Anisotropic two-mode Rabi model with a Kerr term: lowest level of a sector

A doublet (σz = ±1, σ₊ = σ₋† = |↑⟩⟨↓|) couples to untruncated oscillators a and b. In units of a's quantum,
H = a†a + b†b + σz + 0.1a†²a² + 0.4(abσ₊ + a†b†σ₋) + 0.25(a†b†σ₊ + abσ₋).
Enclose the lowest energy E among the states that H connects to |1,0,↓⟩ (one quantum in a, none in b).

Bounds are rounded outwards (lower ones down, upper ones up). Gaps, misses and percentage errors come from the printed numbers.

abσ₊ annihilates |1,0,↓⟩, and a†b†σ₊ and a†b†σ₋ alternately generate |1,0,↓⟩, |2,1,↑⟩, |3,2,↓⟩, |4,3,↑⟩, |5,4,↓⟩, …. In this chain d(n) = ⟨n|H|n⟩ and β(n) = ⟨n−1|H|n⟩², counting sites from 0.
|2j+1,2j,↓⟩: d(2j) = (2j+1) + 2j − 1 + 0.1(2j+1)(2j) = 0.4j² + 4.2j, β(2j) = 0.16(2j+1)(2j).
|2j+2,2j+1,↑⟩: d(2j+1) = (2j+2) + (2j+1) + 1 + 0.1(2j+2)(2j+1) = 0.4j² + 4.6j + 4.2, β(2j+1) = 0.0625(2j+2)(2j+1).
Thus d = 0, 4.2, 4.6, 9.2, 10, 15, 16.2, 21.6, … and β = 0, 0.125, 0.96, 0.75, 3.2, 1.875, 6.72, 3.5, ….

For any weight q > 0, a link can lower the energy by at most qψ(n)² + (β/q)ψ(n−1)², by a completed square. So H ≥ diag R, with R(n) = d(n) − q(n) − β(n+1)/q(n+1) and q(0) = 0. The weights q(2j) = 1.25(2j+1) and q(2j+1) = 1.25(2j+2) give, for n ≥ 1,
R(2j) = 0.4j² + 4.2j − 1.25(2j+1) − 0.05(2j+1) = 0.4j² + 1.6j − 1.3,
R(2j+1) = 0.4j² + 4.6j + 4.2 − 1.25(2j+2) − 0.128(2j+2) = 0.4j² + 1.844j + 1.444.
So R = −0.05, 1.444, 0.7, 3.688, 3.5, … and E ≥ R(0) = −0.05.

Now keep sites 0 to 3 exact. Beyond site 3, R(n) ≥ R(4) = 3.5 ≥ x = −0.0312, so there the pivots of H − x, eliminated inwards by p(n) = d(n) − x − β(n+1)/p(n+1), are at least q(n). From q(4) = 6.25, rounding down:
p(3): 9.2312 − 3.2/6.25 → 8.7192
p(2): 4.6312 − 0.75/8.7192 → 4.5451
p(1): 4.2312 − 0.96/4.5451 → 4.0199
p(0): 0.0312 − 0.125/4.0199 → 0.0001
All are positive, so E ≥ −0.0312. The state ψ = (100, −9, 2) has Σψ² = 10085 and Σdψ² = 340.2 + 18.4 = 358.6, and the links subtract 2(900√0.125 + 18√0.96) ≥ 671.6, so ⟨H⟩ ≤ (358.6 − 671.6)/10085 ≤ −0.031.

The coupling lowers the level by S = d(0) − E ≈ 0.0311. Each row is a separate certificate, whose pivots keep more digits than the worked ones.
last site kept | lower (pivots) | upper (chain cut there) | gap/S | time
1 | −0.0315 | −0.0295 | 0.064 | 2 ms
2 | −0.031119 | −0.031065 | 0.0017 | 2 ms
3 | −0.0310955 | −0.0310937 | 5.8e-5 | 3 ms
4 | −0.031094835 | −0.031094807 | 9.0e-7 | 4 ms

The bound −0.05 misses by 61% of S, of which 62% is ⟨R⟩ − R(0) and 38% the dropped squares. Uncertified, ⟨a†a⟩ ≈ 1.01, ⟨b†b⟩ ≈ 0.00840 and ⟨σz⟩ ≈ −0.985.

Second-order perturbation theory about site 0 gives 0 − 0.125/4.2 ≈ −0.02976, which is too high by 4.3% of S. Fourth order adds (0.125/4.2²)(0.125/4.2 − 0.96/4.6) ≈ −0.00127, and the sum, −0.03103, is too high by 0.21% of S. Without the odd links (rotating-wave approximation) the lowest level is the unpaired |1,0,↓⟩, at 0, which is too high by 100% of S.

With the couplings scaled by λ, new round weights, and the miss and S taken from each row's upper bound:
λ | bound from the least R | E | its miss/S
0.25 | −0.00313 | [−0.00187, −0.00186] | 68%
0.5 | −0.01250 | [−0.00753, −0.00752] | 66%
1.5 | −0.0938 | [−0.0742, −0.0741] | 27%
2 | −0.2000 | [−0.1443, −0.1442] | 39%
3 | −0.604 | [−0.452, −0.451] | 34%